An SU(N) antiferromagnet on a graph of six sites and eight bonds

Each site has one of N colours A, B, …, and Pᵢⱼ swaps two sites. Enclose the lowest eigenvalue E₀ of
  (a) H = 4P₁₂ + P₂₃ + P₂₄ + 4P₃₄ + P₃₅ + P₄₅ + 3P₄₆ + P₅₆, with N = 4
  (b) H = 3P₁₂ + P₂₃ + 3P₂₄ + 2P₃₄ + 2P₃₅ + P₄₅ + P₄₆ + 2P₅₆, with N = 3
  (c) H = P₁₂ + P₂₃ + 4P₂₄ + P₃₄ + P₃₅ + 3P₄₅ + 3P₄₆ + 3P₅₆, with N = 4
  (d) H = 3P₁₂ + 4P₂₃ + 2P₂₄ + 3P₃₄ + 3P₃₅ + 4P₄₅ + 4P₄₆ + 3P₅₆, with N = 4

Bounds are rounded outwards (lower ones down, upper ones up). Percentages come from the rounded numbers as printed.

(a) Each swap is ±1, so E₀ ≥ −16. A group of sites is classified by Young diagrams of at most N rows, written by their row lengths. The sum of the swaps of a new site with the group equals the content of the new box, its column minus its row (Jucys and Murphy). Too few colours forbid the lowest contents. The swaps of two new sites with a group add up to their two contents minus their own swap, which must be 1 if their boxes share a row and −1 if they share a column. Split H into the left sides of
  P₃₄ + P₃₅ + P₄₆ + P₅₆ ≥ −4: adding 3 and 6 to {4, 5} gives at least −2 − 3 + 1 from (1, 1), −1 + 0 − 1 from (2)
  P₂₄ + P₃₄ + P₄₅ + P₄₆ ≥ −3: site 4's box has content at least 1 − N = −3
  4P₁₂ + P₂₃ + 2P₃₄ + P₄₆ ≥ −8
The shared terms add up: 2 + 1 + 1 = 4 for P₃₄; 1 + 1 + 1 = 3 for P₄₆. So E₀ ≥ −15.

For an upper bound, take the antisymmetric states of colours AB on sites 1 and 2; ABCD on sites 3, 4, 5 and 6. A swap is −1 within a group, and between groups its mean is the chance that the two colours agree. So ⟨H⟩ = 4·(−1) + 1/4 + 1/4 + 4·(−1) − 1 − 1 + 3·(−1) − 1 = −27/2 = −13.5.

Hence −15 ≤ E₀ ≤ −13.5, a gap of 8.6% of the trial energy's depth below the spectrum's mean (at 4). Numerically (uncertified) E₀ ≈ −13.7125, so the lower bound has 86% of the slack.

(b) Each swap is ±1, so E₀ ≥ −15. Split H into the left sides of
  P₁₂ + P₂₃ + P₂₄ ≥ −2: site 2's box has content at least −2
  (3/2)(P₃₄ + P₃₅ + P₄₆ + P₅₆) ≥ −3: adding 3 and 6 to {4, 5} gives at least 1 − 2 − 1 from (1, 1), −1 + 0 − 1 from (2)
  (1/2)(P₂₄ + P₃₄ + P₄₅) ≥ −1: site 4's box has content at least −2
  (1/2)(P₃₅ + P₄₅ + P₅₆) ≥ −1: site 5's box has content at least −2
  2P₁₂ + (3/2)P₂₄ − (1/2)P₄₆ ≥ −4
Here 2 + 1 = 3 for P₁₂; 3/2 + 1 + 1/2 = 3 for P₂₄; −1/2 + 3/2 = 1 for P₄₆; 3/2 + 1/2 = 2 for P₃₄, P₃₅, P₅₆; 1/2 + 1/2 = 1 for P₄₅. So E₀ ≥ −11.

For an upper bound, take the antisymmetric states of colours ABC on sites 1, 2 and 4; ABC on sites 3, 5 and 6. So ⟨H⟩ = 3·(−1) + 1/3 + 3·(−1) + 2·(1/3) + 2·(−1) + 1/3 + 1/3 + 2·(−1) = −25/3 ≤ −8.3333.

Hence −11 ≤ E₀ ≤ −8.3333, a gap of 20% of the trial energy's depth below the spectrum's mean (at 5). Numerically E₀ ≈ −8.8438, so the lower bound has 81% of the slack.

(c) Each swap is ±1, so E₀ ≥ −17. Split H into the left sides of
  P₂₃ + P₂₄ + P₃₅ + P₄₅ ≥ −4: adding 2 and 5 to {3, 4} gives at least −2 − 3 + 1 from (1, 1), −1 + 0 − 1 from (2)
  P₂₄ + P₃₄ + P₄₅ + P₄₆ ≥ −3: site 4's box has content at least −3
  P₁₂ + 2P₂₄ + P₄₅ + 2P₄₆ + 3P₅₆ ≥ −9
Here 2 + 1 + 1 = 4 for P₂₄; 1 + 1 + 1 = 3 for P₄₅; 2 + 1 = 3 for P₄₆. So E₀ ≥ −16.

For an upper bound, take the antisymmetric states of colours AC on sites 1 and 3; ABCD on sites 2, 4, 5 and 6. So ⟨H⟩ = 1/4 + 1/4 + 4·(−1) + 1/4 + 1/4 + 3·(−1) + 3·(−1) + 3·(−1) = −12.

Hence −16 ≤ E₀ ≤ −12, a gap of 25% of the trial energy's depth below the spectrum's mean (at 17/4). Numerically E₀ ≈ −12.6572, so the lower bound has 84% of the slack.

(d) Each swap is ±1, so E₀ ≥ −26. Split H into the left sides of
  P₃₄ + P₃₅ + P₄₆ + P₅₆ ≥ −4: adding 3 and 6 to {4, 5} gives at least −2 − 3 + 1 from (1, 1), −1 + 0 − 1 from (2)
  2(P₂₄ + P₃₄ + P₄₅ + P₄₆) ≥ −6: site 4's box has content at least −3
  3P₁₂ + 4P₂₃ + 2P₃₅ + 2P₄₅ + P₄₆ + 2P₅₆ ≥ −14
Here 2 + 1 = 3 for P₃₅, P₅₆; 2 + 2 = 4 for P₄₅; 1 + 1 + 2 = 4 for P₄₆; 1 + 2 = 3 for P₃₄. So E₀ ≥ −24.

For an upper bound, take the antisymmetric states of colours AB on sites 1 and 2; ABCD on sites 3, 4, 5 and 6. So ⟨H⟩ = 3·(−1) + 4·(1/4) + 2·(1/4) + 3·(−1) + 3·(−1) + 4·(−1) + 4·(−1) + 3·(−1) = −37/2 = −18.5.

Hence −24 ≤ E₀ ≤ −18.5, a gap of 22% of the trial energy's depth below the spectrum's mean (at 13/2). Numerically E₀ ≈ −20.4467, so the lower bound has 65% of the slack.